The scattering length of the potential (1 + r + r²/2)e^(−r) in the s wave, bounded by its Born series

In the continuum in three dimensions, H = −∇² + g v(r) (ħ = 1, mass ½), with v(r) = (1 + r + r²/2)e^(−r). At zero energy and ℓ = 0 the radial function R approaches 1 − a/r. How tightly do N Born terms confine a at g = 3 and g = −0.18, and what changes with v multiplied by e^(−r)?

Bounds are rounded outwards (lower ones down, upper ones up), as is the limit on the eigenvalues x, but coefficients in formulas go to the nearest. Percentages, except shares of μ, come from the printed numbers.

Expand r R = Σ(−g)ⁿfₙ from the free solution f₀ = r. Later orders are bounded and solve −fₙ₊₁″ = v fₙ with fₙ₊₁(0) = 0. Then a = m₀g − m₁g² + m₂g³ − …, with mₙ = fₙ₊₁(∞).

v f₀ = (r + r² + r³/2)e^(−r)
f₁ = 20 − (20 + 14r + 4r² + r³/2)e^(−r)
m₀ = 20
v f₁ = (20 + 20r + 10r²)e^(−r) − (20 + 34r + 28r² + 23r³/2 + 5r⁴/2 + r⁵/4)e^(−2r)
f₂ = 2601/32 − (120 + 60r + 10r²)e^(−r) + (1239/32 + 1449r/32 + 185r²/8 + 101r³/16 + 15r⁴/16 + r⁵/16)e^(−2r)
m₁ = 2601/32 = 81.28125
v f₂ = (2601/32 + 2601r/32 + 2601r²/64)e^(−r) − (120 + 180r + 130r² + 40r³ + 5r⁴)e^(−2r) + (1239/32 + 84r + 5617r²/64 + 3333r³/64 + 301r⁴/16 + 133r⁵/32 + 17r⁶/32 + r⁷/32)e^(−3r)
f₃ = 3076397/8748 − (7803/16 + 7803r/32 + 2601r²/64)e^(−r) + (1305/8 + 170r + 295r²/4 + 15r³ + 5r⁴/4)e^(−2r) − (948497/34992 + 1072595r/23328 + 183091r²/5184 + 243679r³/15552 + 5609r⁴/1296 + 215r⁵/288 + 65r⁶/864 + r⁷/288)e^(−3r)
m₂ = 3076397/8748 ≈ 351.6686
m₃ ≈ 1533.305, m₄ ≈ 6693.028, m₅ ≈ 29221.01, m₆ ≈ 127579.4

These are moments of a positive measure μ on the eigenvalues x of the Birman–Schwinger kernel K = √v (−∇²)⁻¹ √v, and a = ∫ g dμ/(1 + gx). Here Tr K = 6 and Tr K² = 315/16 = 19.6875, which exceeds each x², so 0 < x < 1/0.22. For g > −0.22, Jensen's inequality for dμ shows that 20g/(1 + 2601g/640) is below a for repulsion and above it for attraction. For x dμ it gives a ≤ 20g − (2601g²/32)/(1 + 4.32656g). For (1 − 0.22x)dμ, whose mean is (m₁ − 0.22m₂)/(m₀ − 0.22m₁) ≈ 1.84793, it gives a ≥ 3.56914g/(1 + 1.84793g) + 16.4309g/(1 + 50g/11). With m₀m₂ − m₁² = 955658053/2239488, m₀m₃ − m₁m₂ ≈ 2082.0 and m₁m₃ − m₂² ≈ 958.17, the two-point Gauss rule sharpens the first formula to (20g + 16.3000g²)/(1 + 4.87906g + 2.24539g²). Decimals are shown rounded, while these formulas, the Born sums and the bounds use unrounded ones. The tables use such rules for N moments, fixing nodes at the ends of the range as needed (Radau, Lobatto), and gaps are relative to a as found by direct integration.

At g = 3 the series diverges, its radius being below m₀/m₁ ≈ 0.2461:
N | Born sum | lower | upper | gap
1 | 60.00 | 4.09 | 60.0 | 941%
2 | −671.5 | 4.54 | 10.02 | 92%
3 | 8824 | 5.00 | 7.68 | 45%
4 | −115400 | 5.76 | 7.29 | 26%
5 | 1511000 | 5.78 | 6.023 | 4.1%
6 | −1.979×10⁷ | 5.9342 | 6.014 | 1.3%
7 | 2.592×10⁸ | 5.9351 | 5.9460 | 0.18%
Direct integration (uncertified) gives 5.9436, so the upper bound has 88% of the slack at N = 4.

At g = −0.18 the sector has no bound state, since 0.18 < 0.22:
N | Born sum | lower | upper | gap
1 | −3.600 | −19.8 | −3.6 | 103%
2 | −6.234 | −18.1 | −13.4 | 30%
3 | −8.284 | −17.3 | −15.50 | 11%
4 | −9.894 | −16.41 | −15.7921 | 3.9%
5 | −11.16 | −15.834 | −15.80020 | 0.21%
6 | −12.15 | −15.8019 | −15.8005224 | 0.0087%
Direct integration (uncertified) gives −15.8005271, so the four-term sum misses by 37% and the Gauss rule by 0.053%.

With v multiplied by e^(−r):
v f₀ = (r + r² + r³/2)e^(−2r)
f₁ = 1 − (1 + 21r/16 + 5r²/8 + r³/8)e^(−2r)
m₀ = 1
v f₁ = (1 + r + r²/2)e^(−2r) − (1 + 37r/16 + 39r²/16 + 45r³/32 + 7r⁴/16 + r⁵/16)e^(−4r)
f₂ = 7325/16384 − (11/16 + r/2 + r²/8)e^(−2r) + (3939/16384 + 3653r/8192 + 369r²/1024 + 161r³/1024 + 19r⁴/512 + r⁵/256)e^(−4r)
m₁ = 7325/16384 ≈ 0.4470825
m₂ = 1925245/8957952, m₃ ≈ 0.1043245
Now Tr K = 11/16 = 0.6875, so 0 < x < 1/1.45. For g > −1.45, 0.796458g/(1 + 0.385091g) + 0.203542g/(1 + 20g/29) ≤ a ≤ g − (7325g²/16384)/(1 + 0.480717g). At g = 3 that is 1.307 ≤ a ≤ 1.353, around the integrated 1.34133, a gap of 3.4% instead of 45%. The Gauss rule (g + 0.100715g²)/(1 + 0.547798g + 0.0299906g²) gives a ≥ 1.34089. Numerically, the largest x is 1/2.056 instead of 1/0.2290, and its share of μ 91% instead of 92%.